Density-matrix conditions for a ring of 7 sites with bonds to first and second neighbours in the Hubbard model

The seven sites have one orbital each, and the 14 bonds are 1–2–…–7, 1–3, 1–6, 1–7, 2–4, 2–7, 3–5, 4–6 and 5–7. The Hamiltonian is H = −t Σ hᵢⱼ + U Σ nᵢ↑nᵢ↓, where hᵢⱼ = Σσ (c†ᵢσ cⱼσ + h.c.) hops along a bond. Here t = −1 and U = 4, so energies are in units of |t|.

We bound E₀, the lowest energy of this finite lattice model with six electrons and any spin, by minimizing ⟨H⟩ under conditions that every two-electron density matrix obeys. The dual solutions are verified in interval arithmetic.

Bounds are rounded outwards (lower ones down, upper ones up, after a tiny safety margin that can shift even round values). Gaps, gains and their percentages come from the printed numbers.

The one-electron levels are −2.247 (twice), −0.555 (twice), 0.802 (twice) and 4, so six free electrons leave an open shell, with two in the two orbitals at −0.555. The best determinant found, which breaks spin symmetry with |n↑ − n↓| up to 0.57, gives E₀ ≤ −5.628 and a Lanczos vector of spin 1 over 1225 determinants gives E₀ ≤ −6.607, a correlation energy of 0.979.

Averaged over spin rotations and the 14 permutations of the sites that preserve H, the one- and two-electron density matrices have 68 distinct entries, which fix ⟨H⟩ and are tied by ⟨Σnᵢ⟩ = 6 and ⟨c†c(Σnᵢ − 6)⟩ = 0. Condition D asks for ⟨A†A⟩ ≥ 0 for every combination A of products cc, which gives blocks of 28 singlet and 21 triplet pairs. Alone, it lets all 15 electron pairs take the ground state of two electrons with the one-body terms divided by 5. That energy is at least −0.7929 for a singlet and −0.8988 for a triplet, so E₀ ≥ 15×(−0.8988) = −13.4820. This puts 3.00 electrons in one orbital.

Q does the same for c†c†, and G for c†c less a constant, with 49 charge and 49 spin operators. T1 and T2 ask for ⟨A†A + AA†⟩ ≥ 0 with A made of ccc or of c†cc, in which three-electron terms cancel; T2 has 343 spin-½ and 147 spin-3/2 operators. Symmetry splits the blocks further.

conditions | largest block | seconds | E₀ ≥ | gap/correlation energy
DQ | 16 | 0.05 | −8.195 | 162%
DG | 25 | 0.07 | −7.422 | 83%
DQG | 25 | 0.09 | −7.355 | 76%
DQG + T1 | 56 | 0.2 | −7.055 | 46%
DQG + T2 terms within a bond | 46 | 0.2 | −7.348 | 76%
DQG + T2 terms on any two sites | 67 | 0.2 | −7.282 | 69%
DQG + T1 + T2 | 172 | 2.5 | −6.874 | 27%

The optima found violate the missing conditions by these lowest eigenvalues, for A with a unit vector of coefficients over distinct products of spin orbitals.

optimum | Q (singlet, triplet) | G (charge, spin) | T1 (spin ½, 3/2) | T2 (spin ½, 3/2)
D | −2.0, −0.50 | −6.0, −1.0 | −2.0, −0.50 | −6.0, −1.0
DQ | imposed | −0.20, −0.23 | −0.11, −0.063 | −0.31, −0.29
DG | −0.041, ≥ 0 | imposed | −0.081, −0.022 | −0.11, −0.060
DQG | imposed | imposed | −0.050, −0.032 | −0.081, −0.059
DQG + T1 | imposed | imposed | imposed | −0.021, −0.025

A most violated T2 operator at the DQG optimum has 0.5%, 35.8% and 63.7% of its weight on one, two and three sites. Of the 0.481 that T1 and T2 gain together, T1 alone brings 62% and T2 within bonds 1%. Taking one block out of DQG lowers its unrounded bound by 0.298 for D's singlets, 0.283 for G's spin block, 0.095 for G's charge block, 0.068 for Q's singlets and 0.037 for D's triplets, and by under 0.001 for Q's triplets. Some of the uncertified optimal moments compare with the symmetry-averaged trial state's as follows.

moment | DQ | DQG | all five | trial state
⟨n₁↑n₁↓⟩ | 0.028 | 0.052 | 0.070 | 0.085
⟨h₁₂⟩ | −0.667 | −0.657 | −0.659 | −0.683
⟨h₁₃⟩ | −0.617 | −0.602 | −0.602 | −0.600
⟨S₁·S₂⟩ | −0.120 | −0.049 | −0.051 | −0.033
⟨S₁·S₃⟩ | −0.129 | −0.078 | −0.073 | −0.044
natural occupation 2 | 1.875 | 1.832 | 1.834 | 1.846
natural occupation 3 | 0.962 | 0.971 | 0.972 | 0.993
natural occupation 4 | 0.962 | 0.971 | 0.972 | 0.993
natural occupation 5 | 0.125 | 0.167 | 0.165 | 0.137

As U varies, the first three rungs give these lower bounds.

U | best determinant | trial spin | E₀ ≤ | DQ | DG | DQG | last gap/correlation energy
−4 | −16.250 | 0 | −17.524 | −61.653 | −17.921 | −17.911 | 30%
1 | −8.954 | 1 | −9.019 | −9.258 | −9.106 | −9.097 | 120%
2 | −7.812 | 1 | −8.075 | −8.758 | −8.367 | −8.341 | 101%
4 | −5.628 | 1 | −6.607 | −8.195 | −7.422 | −7.355 | 76%
8 | −4.198 | 1 | −5.088 | −7.704 | −6.590 | −6.472 | 156%
16 | −3.999 | 1 | −4.179 | −7.366 | −6.086 | −5.949 | 983%